Energy bounds for the spin-½ XX chain with bonds from the substitution A → AABB, B → A

An infinite chain has spins Sₙ of length ½ (ħ = 1). A bond of type A adds 0.5 (SˣₙSˣₙ₊₁ + SʸₙSʸₙ₊₁) to H, and one of type B adds SˣₙSˣₙ₊₁ + SʸₙSʸₙ₊₁. The letters are those of the infinite word that A → AABB, B → A generates. Bound the ground-state energy per site, e.

Bounds are rounded outwards (lower ones down, upper ones up). Gaps come from the printed bounds.

The word begins AABBAABBAAAABBAABBAAAABB. The letter counts transform by [[2, 1], [2, 0]], with leading eigenvalue 1 + √3, so A and B have frequencies √3/3 and (3 − √3)/3. Counting longer words in the substituted ones gives theirs likewise. Share each term equally among the windows of three spins that hold it. H is the sum of the windows' operators, so e is at least the mean of their lowest levels.

bonds | frequency | operator | lowest level
AA | (−1 + √3)/2 | 0.25 (Sˣ₁Sˣ₂ + Sʸ₁Sʸ₂) + 0.25 (Sˣ₂Sˣ₃ + Sʸ₂Sʸ₃) | −√2/8 ≈ −0.1768
AB | (3 − √3)/6 | 0.25 (Sˣ₁Sˣ₂ + Sʸ₁Sʸ₂) + 0.5 (Sˣ₂Sˣ₃ + Sʸ₂Sʸ₃) | −√5/8 ≈ −0.2795
BA | (3 − √3)/6 | 0.5 (Sˣ₁Sˣ₂ + Sʸ₁Sʸ₂) + 0.25 (Sˣ₂Sˣ₃ + Sʸ₂Sʸ₃) | −√5/8 ≈ −0.2795
BB | (3 − √3)/6 | 0.5 (Sˣ₁Sˣ₂ + Sʸ₁Sʸ₂) + 0.5 (Sˣ₂Sˣ₃ + Sʸ₂Sʸ₃) | −√2/4 ≈ −0.3536

So e ≥ −0.2576.

On four spins equal shares give −0.2672. Shares may depend on the word, if they still add up along the chain. These optimized and rounded ones do better:

bonds | frequency | operator | lowest level
AAA | (−3 + 2√3)/3 | 0.1 (Sˣ₁Sˣ₂ + Sʸ₁Sʸ₂) + 0.3 (Sˣ₂Sˣ₃ + Sʸ₂Sʸ₃) + 0.1 (Sˣ₃Sˣ₄ + Sʸ₃Sʸ₄) | −√13/20 ≈ −0.1803
AAB | (3 − √3)/6 | 0.1 (Sˣ₁Sˣ₂ + Sʸ₁Sʸ₂) + 0.3 (Sˣ₂Sˣ₃ + Sʸ₂Sʸ₃) + 0.2 (Sˣ₃Sˣ₄ + Sʸ₃Sʸ₄) | −3√2/20 ≈ −0.2121
ABB | (3 − √3)/6 | 0.1 (Sˣ₁Sˣ₂ + Sʸ₁Sʸ₂) + 0.4 (Sˣ₂Sˣ₃ + Sʸ₂Sʸ₃) + 0.4 (Sˣ₃Sˣ₄ + Sʸ₃Sʸ₄) | −√41/20 ≈ −0.3202
BAA | (3 − √3)/6 | 0.2 (Sˣ₁Sˣ₂ + Sʸ₁Sʸ₂) + 0.3 (Sˣ₂Sˣ₃ + Sʸ₂Sʸ₃) + 0.1 (Sˣ₃Sˣ₄ + Sʸ₃Sʸ₄) | −3√2/20 ≈ −0.2121
BBA | (3 − √3)/6 | 0.4 (Sˣ₁Sˣ₂ + Sʸ₁Sʸ₂) + 0.4 (Sˣ₂Sˣ₃ + Sʸ₂Sʸ₃) + 0.1 (Sˣ₃Sˣ₄ + Sʸ₃Sʸ₄) | −√41/20 ≈ −0.3202

So e ≥ −0.2529.

On five spins equal shares give −0.2469. These optimized and rounded ones do better:

bonds | frequency | operator | lowest level
AAAA | (−3 + 2√3)/6 | 0.05 (Sˣ₁Sˣ₂ + Sʸ₁Sʸ₂) + 0.2 (Sˣ₂Sˣ₃ + Sʸ₂Sʸ₃) + 0.2 (Sˣ₃Sˣ₄ + Sʸ₃Sʸ₄) + 0.05 (Sˣ₄Sˣ₅ + Sʸ₄Sʸ₅) | −(1 + √33)/40 ≈ −0.1686
AAAB | (−3 + 2√3)/6 | 0.05 (Sˣ₁Sˣ₂ + Sʸ₁Sʸ₂) + 0.15 (Sˣ₂Sˣ₃ + Sʸ₂Sʸ₃) + 0.1 (Sˣ₃Sˣ₄ + Sʸ₃Sʸ₄) + 0.05 (Sˣ₄Sˣ₅ + Sʸ₄Sʸ₅) | −(1 + √14)/40 ≈ −0.1185
AABB | (3 − √3)/6 | 0.1 (Sˣ₁Sˣ₂ + Sʸ₁Sʸ₂) + 0.15 (Sˣ₂Sˣ₃ + Sʸ₂Sʸ₃) + 0.25 (Sˣ₃Sˣ₄ + Sʸ₃Sʸ₄) + 0.15 (Sˣ₄Sˣ₅ + Sʸ₄Sʸ₅) | −0.2186
ABBA | (3 − √3)/6 | 0.2 (Sˣ₁Sˣ₂ + Sʸ₁Sʸ₂) + 0.55 (Sˣ₂Sˣ₃ + Sʸ₂Sʸ₃) + 0.55 (Sˣ₃Sˣ₄ + Sʸ₃Sʸ₄) + 0.2 (Sˣ₄Sˣ₅ + Sʸ₄Sʸ₅) | −(4 + √258)/40 ≈ −0.5016
BAAA | (−3 + 2√3)/6 | 0.05 (Sˣ₁Sˣ₂ + Sʸ₁Sʸ₂) + 0.1 (Sˣ₂Sˣ₃ + Sʸ₂Sʸ₃) + 0.15 (Sˣ₃Sˣ₄ + Sʸ₃Sʸ₄) + 0.05 (Sˣ₄Sˣ₅ + Sʸ₄Sʸ₅) | −(1 + √14)/40 ≈ −0.1185
BAAB | (2 − √3)/2 | 0.05 (Sˣ₁Sˣ₂ + Sʸ₁Sʸ₂) + 0.05 (Sˣ₂Sˣ₃ + Sʸ₂Sʸ₃) + 0.05 (Sˣ₃Sˣ₄ + Sʸ₃Sʸ₄) + 0.05 (Sˣ₄Sˣ₅ + Sʸ₄Sʸ₅) | −(1 + √3)/40 ≈ −0.0683
BBAA | (3 − √3)/6 | 0.15 (Sˣ₁Sˣ₂ + Sʸ₁Sʸ₂) + 0.25 (Sˣ₂Sˣ₃ + Sʸ₂Sʸ₃) + 0.15 (Sˣ₃Sˣ₄ + Sʸ₃Sʸ₄) + 0.1 (Sˣ₄Sˣ₅ + Sʸ₄Sʸ₅) | −0.2186

So e ≥ −0.2390.

From above, cut the chain into blocks in symmetrized ground states, so that cut bonds average to zero. For example, open blocks have ground energies −0.250 for A, −0.500 for B, −0.559 for AAA, −0.791 for AAB and −0.901 for ABB. Optimized cuts give e ≤ −0.177 for blocks of up to 2 spins, −0.209 for 4, −0.214 for 6, −0.218 for 8, −0.221 for 10, −0.222 for 12 and −0.223 for 14. With up to six, the main blocks are BBA (54% of the spins) and BBAAA (46%). After 7 substitutions A and B become blocks of 1552 and 568 spins that tile the chain with the frequencies of A and B. On them, matrix-product states of bond dimension 16 have energies of at most −355.51 and −130.07, so the mean energy over the mean length gives e ≤ −0.2290.

In the optimized lower bounds below, each window may pass to the next any operator on their common spins, which can beat the shares printed above. A gap is the distance to −0.2290, as a fraction of |e| ≈ 0.2290.

spins | words | equal shares | gap | optimized | gap | time
3 | 4 | −0.2576 | 12% | −0.2576 | 12% | 0.1 s
4 | 5 | −0.2672 | 17% | −0.252 | 10% | 0.3 s
5 | 7 | −0.2469 | 7.8% | −0.2381 | 4.0% | 0.7 s
6 | 8 | −0.252 | 10% | −0.2377 | 3.8% | 2 s
7 | 9 | −0.243 | 6.1% | −0.2341 | 2.2% | 14 s

Hence −0.2341 ≤ e ≤ −0.2290. The lower bound comes from the optimized windows of seven spins in this table, by a separate certificate that is not printed.